Bounds on the magnetization of the Hubbard model on the frustrated diamond chain at n = 1/2

Spin-½ electrons move on an infinite one-dimensional lattice with sites A, B and C in each cell. Each cell's bonds, with the far end's cell offset in brackets, are of two types:
  α (sides): A–B, A–C, B–A(1), C–A(1), with t = 1
  β (short diagonals): B–C, with t = 0.3
Coordination numbers are 4 for A, and 3 for B and C.

  H = −Σ_bonds t T_ij + Σ_sites U d_i,

with T_ij = Σ_σ (c†_iσ c_jσ + h.c.), n_i = n_i↑ + n_i↓ and d_i = n_i↑ n_i↓. Here U = 4. There are n = 1/2 electrons per site, or 3/2 per cell. Let m be twice the total Sᶻ per site, and e(m) the lowest energy per site at that m. How large can m be in a ground state, with and without a field term −b m?

Bounds are rounded outwards (lower ones down, upper ones up), the lines' intercepts down and trial values Φ up. Percentages come from the printed numbers, and the percentage of saturation is rounded up.

Lower bounds come from Anderson's argument. In a symmetry-averaged state equivalent terms have equal means, so one cell of H − μ Σ n_i − 2bSᶻ has the same mean as any cluster operator h with the same total coefficient for each type of term. That mean is at least the lowest level of h over all particle numbers. The equivalent sites are B ~ C. The coefficients are optimized on the sites A0 B0 C0 A1, and then on A0 B0 C0 A1 B1 C1 A2 B2, there with T_ij and S_i·S_j allowed on further pairs (S_i the spin at i), in 35 s a point. Sites are named by position, so B1 is site B of cell 1. Upper bounds are from matrix-product states of bond dimension up to 56. The gap between the two is given relative to the energy 1.006 that the lowest trial state gains over uncorrelated sites, filled at random so as to minimize just the on-site terms. These have energy 0.

At m = 1/18, with sites numbered from 1 as listed, the coefficients on four sites, at μ = −0.685 and b = 1.111, round to
  h = −4(T_12 + T_13 + T_24 + T_34)/4 − 0.3 T_23 + 4(d_1 + d_4)/2 + 8(d_2 + d_3)/2 + 0.685(n_1 + n_4)/2 + 1.37(n_2 + n_3)/2 − 2.222(Sᶻ_1 + Sᶻ_4)/2 − 4.444(Sᶻ_2 + Sᶻ_3)/2.
With 0, 1, 2, … electrons the lowest levels are about 0.00, −2.49, −2.824, −2.825, −1.99, 0.44, 3.43, 9.53, 16.11. The proved minimum gives e ≥ [−2.8249 − 0.685 × 1.5 + 1.111 × 1/6]/3 ≥ −1.223.

At m = 7/18, the coefficients on four sites, at μ = −0.885 and b = 1.185, round to
  h = −4(T_12 + T_13 + T_24 + T_34)/4 − 0.3 T_23 + 4(d_1 + d_4)/2 + 8(d_2 + d_3)/2 + 0.885(n_1 + n_4)/2 + 1.77(n_2 + n_3)/2 − 2.37(Sᶻ_1 + Sᶻ_4)/2 − 4.74(Sᶻ_2 + Sᶻ_3)/2.
The levels are about 0.00, −2.39, −2.538, −2.538, −1.53, 1.05, 4.11, 10.48, 17.31. The proved minimum gives e ≥ [−2.5377 − 0.885 × 1.5 + 1.185 × 7/6]/3 ≥ −0.828.

The table's other lower bounds, including all those on 8 sites, come from separate certificates that are not shown. Unless stated otherwise, what follows uses the better lower bound in each row. Full polarization is m = 1/2. Each certificate holds at every m, as a line of slope b below e(m).
m | lower bound, 4 sites | lower bound, 8 sites | upper bound | gap | the better bound's line
0 | −1.265 | −1.054 | −1.006 | 4.8% | −1.054
1/18 | −1.223 | −1.050 | −0.999 | 5.1% | −1.063 + 0.234m
1/6 | −1.091 | −0.991 | −0.948 | 4.3% | −1.131 + 0.838m
5/18 | −0.960 | −0.888 | −0.843 | 4.5% | −1.167 + 1.001m
1/3 | −0.894 | −0.827 | −0.787 | 4.0% | −1.199 + 1.114m
7/18 | −0.828 | −0.765 | −0.729 | 3.6% | −1.203 + 1.124m
1/2 | −0.696 | −0.637 | −0.609 | 2.8% | –
At full polarization any large enough b will do, so no line is listed.

Without a field, no line may lie above a trial energy at the ground state's m. Here the state with m = 0 reaches −1.006, so m ≤ (−1.006 + 1.131)/0.838 ≤ 0.15. That is 30% of saturation at most. By convexity and spin reversal e(0) is the minimum, so full polarization costs at least −0.637 + 1.006 = 0.369 and at most −0.609 + 1.054 = 0.445 per site. To beat the state with m = 1/6, saturation needs b ≥ (−0.637 + 0.948)/(1/3) ≥ 0.933.

In a field, m minimizes e − bm. A line a + sm and a trial value Φ of e − bm then require a + (s − b)m ≤ Φ.
  At b = 0.2 the state with m = 1/18 reaches −1.010, so m ≤ (−1.010 + 1.131)/(0.838 − 0.2) ≤ 0.19.
  At b = 0.4 the state with m = 1/18 reaches −1.021, so m ≤ (−1.021 + 1.167)/(1.001 − 0.4) ≤ 0.25.
  At b = 0.7 the state with m = 1/6 reaches −1.064, so m ≥ (−1.064 + 1.054)/(0 − 0.7) ≥ 0.01 and m ≤ (−1.064 + 1.199)/(1.114 − 0.7) ≤ 0.33.
  At b = 0.9 the state with m = 1/6 reaches −1.098, so m ≥ (−1.098 + 1.063)/(0.234 − 0.9) ≥ 0.05 and m ≤ (−1.098 + 1.203)/(1.124 − 0.9) ≤ 0.47.

Convexity also brackets the field that holds a given m between chords (lower limits under 0.01 are left out):
  m = 1/18: b ≤ (−0.948 + 1.050)/(1/9) ≤ 0.92
  m = 1/6: b ≥ (−0.991 + 1.006)/(1/6) ≥ 0.09 and b ≤ (−0.609 + 0.991)/(1/3) ≤ 1.15
  m = 5/18: b ≥ (−0.888 + 0.948)/(1/9) ≥ 0.54 and b ≤ (−0.609 + 0.888)/(2/9) ≤ 1.26
  m = 1/3: b ≥ (−0.827 + 0.948)/(1/6) ≥ 0.72 and b ≤ (−0.609 + 0.827)/(1/6) ≤ 1.31
  m = 7/18: b ≥ (−0.765 + 0.948)/(2/9) ≥ 0.82 and b ≤ (−0.609 + 0.765)/(1/9) ≤ 1.41